Exactly solvable pieces for the spin-1 Heisenberg model on the frustrated bilayer breathing kagome lattice, J = (−1, 3/4, 1/3, 1/3, 1)

Spins 1 sit on the infinite frustrated bilayer breathing kagome lattice. Its 2D cell has six sites (A1 to A6), and A4(0,−1) is A4 shifted by (0,−1) cells. Each cell's 27 bonds form five symmetry classes:
class 1, J₁ = −1: A1–A4, A1–A5, A2–A3, A2–A6, A3–A6, A4–A5 (in a layer, making triangles)
class 2, J₂ = 3/4: A1–A4(0,−1), A1–A5(1,−1), A2–A3(0,−1), A2–A6(1,−1), A3–A6(1,0), A4–A5(1,0) (in a layer, making triangles)
class 3, J₃ = 1/3: A1–A2, A3–A4, A5–A6 (rungs, making dimers)
class 4, J₄ = 1/3: A1–A3, A1–A6, A2–A4, A2–A5, A3–A5, A4–A6 (diagonals between the layers, making hexagons)
class 5, J₅ = 1: A1–A3(0,−1), A1–A6(1,−1), A2–A4(0,−1), A2–A5(1,−1), A3–A5(1,0), A4–A6(1,0) (diagonals between the layers, making hexagons)
H = Σ J Sᵢ·Sⱼ counts each bond once, with ħ = 1. Bound the ground-state energy per site, e.

Decimal bounds are rounded outwards (lower ones down, upper ones up). Gaps and percentages come from the printed numbers.

Let cₖ be the mean of ⟨S·S⟩ over class k. The classes have 1, 1, 1/2, 1 and 1 bonds per site, so e = −c₁ + (3/4)c₂ + (1/6)c₃ + (1/3)c₄ + c₅. An operator inequality on a small piece, averaged over its symmetry copies, constrains c₁, c₂, c₃, c₄ and c₅ in any state. Minimizing e under such constraints gives a lower bound. A piece's sites are numbered as listed, and a sum of spins shares its letter with its quantum number.

Single bonds allow −2 ≤ c₁, c₂, c₃, c₄, c₅ ≤ 1, so e ≥ −11/2, with the optimum c = (1, −2, −2, −2, −2).

Stars.
(a) On the four-arm star {A1, A3(0,−1), A4(0,−1), A5(1,−1), A6(1,−1)}, K = S₂+S₃+S₄+S₅ and T = S₁+K give S₁·K = (1/2)T(T+1) − (1/2)K(K+1) − 1, with minimum −5 at (K, T) = (4, 3) (next −4 at (3, 2), then −3 at (2, 1)). Its bonds 1–3, 1–4 (class 2) and 1–2, 1–5 (class 5) give 2c₂ + 2c₅ ≥ −5, which the last optimum's −8 violates.
(b) On the five-arm star {A1, A2, A3, A6, A3(0,−1), A6(1,−1)}, K = S₂+…+S₆ and T = S₁+K give S₁·K = (1/2)T(T+1) − (1/2)K(K+1) − 1, with minimum −6 at (K, T) = (5, 4) (next −5 at (4, 3), then −4 at (3, 2)). Its bonds 1–2 (class 3), 1–3, 1–4 (class 4) and 1–5, 1–6 (class 5) give c₃ + 2c₄ + 2c₅ ≥ −6, which the last optimum's −10 violates.
(c) The five-arm star {A1, A2, A3(0,−1), A4(0,−1), A5(1,−1), A6(1,−1)} has the levels of (b). Its bonds 1–4, 1–5 (class 2), 1–2 (class 3) and 1–3, 1–6 (class 5) give 2c₂ + c₃ + 2c₅ ≥ −6, which the last optimum's −10 violates.
(d) On the six-arm star {A1, A3, A6, A3(0,−1), A4(0,−1), A5(1,−1), A6(1,−1)}, K = S₂+…+S₇ and T = S₁+K give S₁·K = (1/2)T(T+1) − (1/2)K(K+1) − 1, with minimum −7 at (K, T) = (6, 5) (next −6 at (5, 4), then −5 at (4, 3)). Its bonds 1–5, 1–6 (class 2), 1–2, 1–3 (class 4) and 1–4, 1–7 (class 5) give 2c₂ + 2c₄ + 2c₅ ≥ −7, which the last optimum's −12 violates.
By c₁ ≤ 1, (a), (b), (c) and (d), e = (−c₁) + (7/24)(2c₂ + 2c₅) + (1/8)(c₃ + 2c₄ + 2c₅) + (1/24)(2c₂ + c₃ + 2c₅) + (1/24)(2c₂ + 2c₄ + 2c₅) ≥ −1 − 35/24 − 3/4 − 1/4 − 7/24 = −15/4, now at c = (1, −1, −1, −1, −3/2).

Simplices.
(e) On the 6-site simplex {A1, A2, A3(0,−1), A4(0,−1), A5(1,−1), A6(1,−1)}, T = S₁+…+S₆ gives (the sum of all pairs' products among S₁, S₂, S₃, S₄, S₅, S₆) = (1/2)T(T+1) − 6, with minimum −6 at T = 0 (next −5 at 1, then −3 at 2). Its six class-2, three class-3 and six class-5 bonds give 6c₂ + 3c₃ + 6c₅ ≥ −6, which the last optimum's −18 violates.
The new optimum also rests on pieces of an earlier kind.
(f) On the three-arm star {A1, A3, A6, A3(0,−1)}, K = S₂+S₃+S₄ and T = S₁+K give S₁·K = (1/2)T(T+1) − (1/2)K(K+1) − 1, with minimum −4 at (K, T) = (3, 2) (next −3 at (2, 1), then −2 at (1, 0)). Its bonds 1–2, 1–3 (class 4) and 1–4 (class 5) give 2c₄ + c₅ ≥ −4, which the last optimum's −7/2 satisfies.
(g) The four-arm star {A1, A3, A6, A3(0,−1), A6(1,−1)} has the levels of (a). Its bonds 1–2, 1–3 (class 4) and 1–4, 1–5 (class 5) give 2c₄ + 2c₅ ≥ −5, which the last optimum's −5 just meets.
By c₁ ≤ 1, c₃ ≤ 1, (f), (g) and (e), e = (−c₁) + (5/24)(−c₃) + (1/12)(2c₄ + c₅) + (1/12)(2c₄ + 2c₅) + (1/8)(6c₂ + 3c₃ + 6c₅) ≥ −1 − 5/24 − 1/3 − 5/12 − 3/4 = −65/24, now at c = (1, −1/2, 1, −3/2, −1).

Complete multipartite pieces gain nothing, as c = (1, −1/2, 1, −3/2, −1) still satisfies all 33 inequalities kept for these pieces, which aren't listed here.

Pieces with weighted inner bonds.
(h) On the tetrahedron {A1, A2, A4, A5}, K = S₂+S₃+S₄ and T = S₁+K give −2S₁·K + S₂·S₃ + S₂·S₄ + S₃·S₄ = −T(T+1) + (3/2)K(K+1) − 1, with minimum −4 at (K, T) = (1, 2) and (2, 3) (next −3 at (0, 1) and (3, 4), then 0 at (1, 1)). Its bonds 1–3, 1–4, 3–4 (class 1), 1–2 (class 3) and 2–3, 2–4 (class 4), counted with their weights, give −3c₁ − 2c₃ + 2c₄ ≥ −4, which the last optimum's −8 violates.
(i) On the tailed triangle {A1, A3, A3(0,−1), A6(1,−1)}, K = S₃+S₄, L = S₂+K and T = S₁+L give 2S₁·L + S₃·S₄ = T(T+1) − L(L+1) + (1/2)K(K+1) − 4, with minimum −7 at (K, L, T) = (1, 2, 1) and (2, 3, 2) (next −6 at (0, 1, 0)). Its bonds 3–4 (class 2), 1–2 (class 4) and 1–3, 1–4 (class 5), counted with their weights, give c₂ + 2c₄ + 4c₅ ≥ −7, which the last optimum's −15/2 violates.
By c₁ ≤ 1, (e), (h) and (i), e = (3/4)(−c₁) + (1/9)(6c₂ + 3c₃ + 6c₅) + (1/12)(−3c₁ − 2c₃ + 2c₄) + (1/12)(c₂ + 2c₄ + 4c₅) ≥ −3/4 − 2/3 − 1/3 − 7/12 = −7/3, now at c = (1, 2/3, −1/2, −1, −17/12).

Trial states give upper bounds.
Put A2, A3 and A6 down and A1, A4 and A5 up in every cell. Then 0 of 6, 0 of 6, 3 of 3, 6 of 6 and 6 of 6 bonds are antiparallel, so c = (1, 1, −1, −1, −1) and e ≤ −7/4 = −1.75.
On each antiparallel bond, with i up and j down, now apply exp(−2iθ SˣᵢSʸⱼ), and write s = sin θ, u = cos θ. These gates commute, and a partner of spin S shortens a site's mean spin by u^(2S). Summing 2S over a site's partners gives m = 10. With g = uᵐ⁻¹, a gated bond's ⟨S·S⟩ is multiplied by gᵢgⱼ + s(gᵢ + gⱼ), and any other's by u^(2S) for each partner that its ends don't share:
  c₁ = u⁸
  c₂ = u⁸
  c₃ = −u¹⁸ − 2su⁹
  c₄ = −u¹⁸ − 2su⁹
  c₅ = −u¹⁸ − 2su⁹
At s = 0.1, c ≈ (0.96060, 0.96060, −1.10467, −1.10467, −1.10467) and e ≤ −1.8971.
Or isolate the 6-site simplex {A1, A4, A5, A2, A3, A6}, repeated in every cell. Rotation-averaged ground states make all other bonds vanish. On {A1, A4, A5, A2, A3, A6}, K = S₁+S₂+S₃, L = S₄+S₅+S₆ and T = K+L give (1/3)K·L − (S₄·S₅ + S₄·S₆ + S₅·S₆) − (S₁·S₂ + S₁·S₃ + S₂·S₃) = (1/6)T(T+1) − (2/3)L(L+1) − (2/3)K(K+1) + 6, with minimum −10 at (K, L, T) = (3, 3, 0). So e ≤ (−10)/6 = −5/3 < −1.6666.

Each row keeps the pieces above it, except in the last column. Gaps run from the exact fractions above to the −1.8971 of the gated state, relative to its magnitude.
pieces added | inequalities kept for these pieces (the strongest for each left side) | e ≥ | gap | e ≥ from these and single bonds
single bonds | 10 | −5.5000 | 190% | −5.5000
stars | 80 | −3.7500 | 98% | −3.7500
simplices | 12 | −2.7084 | 43% | −3.0000
complete multipartite pieces | 33 | −2.7084 | 43% | −3.5000
pieces with weighted inner bonds | 2321 | −2.3334 | 23% | −2.3334
The last column also rests on:
  c₂ + 2c₅ ≥ −3, from equal weights on the triangle {A1, A3(0,−1), A6(1,−1)}
  4c₂ + 3c₃ + 6c₅ ≥ −8, from equal weights on the complete multipartite graph of 1 + 1 + 2 + 2 sites {A3(0,−1), A4(0,−1), A1, A5(1,−1), A2, A6(1,−1)}
  8c₂ + 4c₃ + 8c₅ ≥ −8, from weights 2 (1–2, 1–3, 1–4, 1–5, 1–6) and 1 (2–3, 2–4, 2–5, 2–6, 3–4, 3–5, 3–6, 4–5, 4–6, 5–6) on the 6-site simplex {A1, A2, A3(0,−1), A4(0,−1), A5(1,−1), A6(1,−1)}
  for simplices, e = (−c₁) + (1/12)(−c₃) + (1/3)c₄ + (1/4)(c₂ + 2c₅) + (1/12)(6c₂ + 3c₃ + 6c₅) ≥ −1 − 1/12 − 2/3 − 3/4 − 1/2 = −3
  for complete multipartite pieces, e = (−c₁) + (1/12)c₂ + (1/3)(−c₃) + (1/3)c₄ + (1/6)(4c₂ + 3c₃ + 6c₅) ≥ −1 − 1/6 − 1/3 − 2/3 − 4/3 = −7/2
  for pieces with weighted inner bonds, e = (3/4)(−c₁) + (1/12)(−3c₁ − 2c₃ + 2c₄) + (1/12)(c₂ + 2c₄ + 4c₅) + (1/12)(8c₂ + 4c₃ + 8c₅) ≥ −3/4 − 1/3 − 7/12 − 2/3 = −7/3
Of the inequalities kept in all rows together, 2434 aren't printed above, as no bound in the table needs them.

So −2.3334 ≤ e ≤ −1.8971. The gated state leaves slack 0.0394 in c₁ ≤ 1, 1.8216 in (e), 1.1182 in (h) and 1.3326 in (i). Multiplied by 3/4, 1/9, 1/12 and 1/12, that is 7%, 46%, 21% and 25% of the gap of 0.4363 (99% in all, owing to rounding). With e ≤ −1.8971, single bonds and the lettered inequalities force c₁ ≥ 0.418; c₂ ≥ −1.079; c₅ ≤ 0.829.